Is there a gap in a chain of 4 species with biased exchange?

Each site of an infinite chain has the states |0⟩, |1⟩, |2⟩, |3⟩, and H = Σhᵢ, where hᵢ acts on 2 consecutive sites as P₁ + P₂ + P₃ + P₄ + P₅ + P₆, with orthogonal projectors on
P₁: |01⟩ − 2|10⟩
P₂: 2|02⟩ − 3|20⟩
P₃: 2|03⟩ − 3|30⟩
P₄: |12⟩ − 2|21⟩
P₅: |13⟩ − 2|31⟩
P₆: 2|23⟩ − 3|32⟩
Bound Δ, the infimum of the positive spectrum over all finite defects and domain walls between zero-energy states.

All bounds are rounded outwards (lower ones down, upper ones up). The factor after “at least” comes from the printed bounds, and is rounded down.

The moves conserve the counts N(1), N(2) and N(3). Up to period 3, the repeating patterns on which no term acts are 0, 1, 2 and 3.

Upper bounds. H maps a finite defect in such patterns only to other shapes and positions of it, and any positive level among these is at least Δ (z is the Bloch phase per step, tried at ±1). A search of hundreds of defects for low levels gave these examples:
- …000 1 000… only hops, in steps of 1. On it 5H = 5 − 2z − 2z⁻¹. At z = 1 this is 1/5.
- …000 2 000… only hops, in steps of 1. On it 13H = 13 − 6z − 6z⁻¹. At z = 1 this is 1/13.

On 3 sites, h₁+h₂ splits the strings on which it acts into connected classes:
001 010 100 (and 5 more with this spectrum): [[1,−2,0], [−2,5,−2], [0,−2,4]]/5, eigenvalues 0, 3/5, 7/5
002 020 200 (and 5 more with this spectrum): [[4,−6,0], [−6,13,−6], [0,−6,9]]/13, eigenvalues 0, 7/13, 19/13
012 021 102 120 201 210 (and 1 more with this spectrum): [[26,−26,−26,0,0,0], [−26,72,0,0,−30,0], [−26,0,72,−30,0,0], [0,0,−30,58,0,−26], [0,−30,0,0,58,−26], [0,0,0,−26,−26,104]]/65, characteristic polynomial x(x − 2)(325x² − 650x + 252)², eigenvalues 0, (65 − √949)/65 (×2), (65 + √949)/65 (×2), 2
023 032 203 230 302 320: [[8,−6,−6,0,0,0], [−6,13,0,0,−6,0], [−6,0,13,−6,0,0], [0,0,−6,13,0,−6], [0,−6,0,0,13,−6], [0,0,0,−6,−6,18]]/13, eigenvalues 0, 7/13 (×2), 19/13 (×2), 2
123 132 213 231 312 321: [[33,−30,−26,0,0,0], [−30,58,0,0,−26,0], [−26,0,65,−26,0,0], [0,0,−26,72,0,−30], [0,−26,0,0,65,−26], [0,0,0,−30,−26,97]]/65, eigenvalues 0, 3/5 (×2), 7/5 (×2), 2

Lower bounds. Let εₘ be the least nonzero level of m consecutive terms with open ends. Terms more than 1 apart commute, so their products are ≥ 0, and ‖h‖ ≤ 1. Squaring the block and adding its translates, as Knabe did, then gives Δ ≥ (mεₘ − 1)/(m − 1). Gosset and Mozgunov's weights j(m + 1 − j) on the terms give (35/32)(ε₅ − 1/7) at m = 5. A semidefinite program also finds a γ for which H² − γH splits into positive m-term pieces and positive distant products, so Δ ≥ γ.
m | largest matrix | εₘ ≥ | in the class of | Knabe | Gosset–Mozgunov | unknowns in the program | γ | seconds
2 | 6 | 0.5260 | 012 | 0.052 | 0.052 | 6 | 0.0769230 | 0.04
3 | 24 | 0.3367 | 0012 | 0.00505 | 0.0509 | – | not run | 0.01
4 | 60 | 0.2454 | 00012 | none | 0.0540 | – | not run | 0.04
5 | 180 | 0.1949 | 000012 | none | 0.0569 | – | not run | 0.2

A short certificate, checked exactly, is M = {h₁,h₂} + ΣᵢΣ_P aᵢ(P) Pᵢ ≥ 0, where h = ΣP:
projector | a₁, a₂ | 1 − Σa
P₁ | 2/3, 10/39 | 1/13
P₂, P₃, P₆ | 6/13, 6/13 | 1/13
P₄, P₅ | 1/3, 23/39 | 1/13
The anticommutators have total weight 1 at distance 1, as in H², and farther terms commute and have products ≥ 0. So the translates of M add up to at most H² − (1/13)H, and Δ ≥ 1/13. On each class of connected states on which a term acts, M is
001 010 100 (and 1 more with this spectrum): [[50,−178,156], [−178,642,−572], [156,−572,520]]/975, characteristic polynomial x(24375x² − 30300x + 224), eigenvalues 0, 0.00744, 1.24
002 020 200 (and 5 more with this spectrum): [[24,−60,36], [−60,150,−90], [36,−90,54]]/169, eigenvalues 0 (×2), 228/169
012 021 102 120 201 210 (and 1 more with this spectrum): eigenvalues 0, 0.0110, 0.0217, 1.43, 1.47, …
023 032 203 230 302 320: [[80,−84,−84,36,36,0], [−84,150,36,0,−114,36], [−84,36,150,−114,0,36], [36,0,−114,150,36,−144], [36,−114,0,36,150,−144], [0,36,36,−144,−144,270]]/169, eigenvalues 0 (×3), 228/169 (×2), 38/13
112 121 211 (and 3 more with this spectrum): [[115,−308,156], [−308,837,−442], [156,−442,260]]/975, characteristic polynomial x(24375x² − 30300x + 749), eigenvalues 0, 0.0252, 1.22
123 132 213 231 312 321: eigenvalues 0, 0.00735, 0.0252, 1.14, 1.22, …

The certificate meets the last defect's level, so Δ = 1/13 exactly. The level ε₅ exceeds Δ by a factor of at least 2.5.